Masses 1, 1, 4 and 5 with charges 1, 3, 3 and 1 in a 2D trap, at coupling 0.2

In the 2D continuum (ħ = 1), with no exchange symmetry imposed,
H = p₁²/2 + p₂²/2 + p₃²/8 + p₄²/10 + r₁²/2 + 3r₂²/2 + 3r₃²/2 + r₄²/2 + 0.6/r₁₂ + 0.6/r₁₃ + 0.2/r₁₄ + 1.8/r₂₃ + 0.6/r₂₄ + 0.6/r₃₄.
Bound the lowest energy E.

Final and intermediate bounds are rounded outwards (lower ones down, upper ones up), with their coefficients rounded in the safe direction. Gaps come from the printed bounds.

1. No repulsion. Dropping the positive repulsion leaves independent oscillators, so E ≥ (1 + √3 + √3/2 + √5/5) ≥ 4.045.

2. Tangents. By convexity in r², g/r ≥ 3g/(2d) − gr²/(2d³):
d = 1.5: 0.6/r₁₂ ≥ 0.6 − 0.178r₁₂²/2
d = 1.4: 0.6/r₁₃ ≥ 0.6428 − 0.219r₁₃²/2
d = 1.5: 0.2/r₁₄ ≥ 0.2 − 0.060r₁₄²/2
d = 1.3: 1.8/r₂₃ ≥ 2.0769 − 0.820r₂₃²/2
d = 1.3: 0.6/r₂₄ ≥ 0.6923 − 0.274r₂₄²/2
d = 1.2: 0.6/r₃₄ ≥ 0.75 − 0.348r₃₄²/2
The potential is then at least 4.962 + Σ Kᵢⱼrᵢ·rⱼ/2, with K = [0.543, 0.178, 0.219, 0.06; 0.178, 1.728, 0.82, 0.274; 0.219, 0.82, 1.613, 0.348; 0.06, 0.274, 0.348, 0.318].

3. A sum of squares. For symmetric B and the mass matrix M, Σ ‖(∇ⱼ + (Br)ⱼ)ψ‖²/(2mⱼ) ≥ 0 says that the kinetic energy plus r·BM⁻¹Br/2 is at least Σ Bᵢᵢ/mᵢ. B = [0.71, 0.08, 0.14, 0.04; 0.08, 1.28, 0.43, 0.16; 0.14, 0.43, 2.34, 0.34; 0.04, 0.16, 0.34, 1.1] leaves
K − BM⁻¹B = [0.02728, 0.00247, 0.00058, −0.0019; 0.00247, 0.031855, −0.00403, −0.00575; 0.00058, −0.00403, 0.01648, −0.0001; −0.0019, −0.00575, −0.0001, 0.0199],
which is diagonally dominant, hence nonnegative. Dropping it, E ≥ 4.962 + (0.71 + 1.28 + 2.34/4 + 1.1/5) = 7.757.

4. A Gaussian trial state. In exp(−r·Cr/20), ⟨pᵢ²⟩ = Cᵢᵢ/10, and each Cartesian component has the covariance 5C⁻¹. A component of rᵢⱼ has the variance σ² = 5(C⁻¹ᵢᵢ + C⁻¹ⱼⱼ − 2C⁻¹ᵢⱼ), and ⟨1/rᵢⱼ⟩ = √(π/2)/σ. Take C = [6, 1, 2, 0; 1, 12, 6, 2; 2, 6, 20, 4; 0, 2, 4, 10], whose leading minors are 6, 71, 1180, 10744, with C⁻¹ = [1864, −80, −180, 88; −80, 1064, −292, −96; −180, −292, 686, −216; 88, −96, −216, 1180]/10744.
Kinetic energy: 0.05(6 + 12 + 20/4 + 10/5) = 1.25
Trap: 5(1864 + 3·1064 + 3·686 + 1180)/10744 ≤ 3.8599
Repulsion: √(1074.4π)·(0.6/√3088 + 0.6/√2910 + 0.2/√2868 + 1.8/√2334 + 0.6/√2436 + 0.6/√2298) ≤ 5.0886
So E ≤ 1.25 + 3.8599 + 5.0886 ≤ 10.199.

Result: 7.757 ≤ E ≤ 10.199. The gap is 39.7% of the trial energy's rise above step 1, 6.154.

Second case. With no exchange symmetry imposed,
H = p₁²/2 + p₂²/2 + p₃²/8 + p₄²/10 + r₁²/2 + 3r₂²/2 + 3r₃²/2 + r₄²/2 + 1.5/r₁₂ + 1.5/r₁₃ + 0.5/r₁₄ + 4.5/r₂₃ + 1.5/r₂₄ + 1.5/r₃₄.

1. No repulsion. Dropping the positive repulsion leaves independent oscillators, so E ≥ (1 + √3 + √3/2 + √5/5) ≥ 4.04.

2. Tangents. By convexity in r², g/r ≥ 3g/(2d) − gr²/(2d³):
d = 1.8: 1.5/r₁₂ ≥ 1.25 − 0.258r₁₂²/2
d = 1.7: 1.5/r₁₃ ≥ 1.323 − 0.306r₁₃²/2
d = 2: 0.5/r₁₄ ≥ 0.375 − 0.063r₁₄²/2
d = 1.6: 4.5/r₂₃ ≥ 4.218 − 1.099r₂₃²/2
d = 1.7: 1.5/r₂₄ ≥ 1.323 − 0.306r₂₄²/2
d = 1.6: 1.5/r₃₄ ≥ 1.406 − 0.367r₃₄²/2
The potential is then at least 9.895 + Σ Kᵢⱼrᵢ·rⱼ/2, with K = [0.373, 0.258, 0.306, 0.063; 0.258, 1.337, 1.099, 0.306; 0.306, 1.099, 1.228, 0.367; 0.063, 0.306, 0.367, 0.264].

3. A sum of squares. B = [0.58, 0.13, 0.22, 0.02; 0.13, 1.08, 0.71, 0.18; 0.22, 0.71, 1.58, 0.4; 0.02, 0.18, 0.4, 0.94] leaves
K − BM⁻¹B = [0.00752, 0.00243, −0.0024, 0.00224; 0.00243, 0.021195, 0.00875, 0.00416; −0.0024, 0.00875, 0.0194, 0.0016; 0.00224, 0.00416, 0.0016, 0.01448],
which is diagonally dominant, hence nonnegative. Dropping it, E ≥ 9.895 + (0.58 + 1.08 + 1.58/4 + 0.94/5) ≥ 12.13.

4. A Gaussian trial state. Take C = [6, 2, 1, −1; 2, 10, 7, 2; 1, 7, 16, 5; −1, 2, 5, 8], whose leading minors are 6, 56, 620, 3809, with C⁻¹ = [714, −157, −20, 141; −157, 584, −241, −15; −20, −241, 406, −196; 141, −15, −196, 620]/3809.
Kinetic energy: 0.05(6 + 10 + 16/4 + 8/5) = 1.08
Trap: 5(714 + 3·584 + 3·406 + 620)/3809 ≤ 5.650
Repulsion: √(380.9π)·(1.5/√1612 + 1.5/√1160 + 0.5/√1052 + 4.5/√1472 + 1.5/√1234 + 1.5/√1418) ≤ 10.262
So E ≤ 1.08 + 5.650 + 10.262 ≤ 17.00.

Result: 12.13 ≤ E ≤ 17.00. The gap is 37.6% of the trial energy's rise above step 1, 12.96.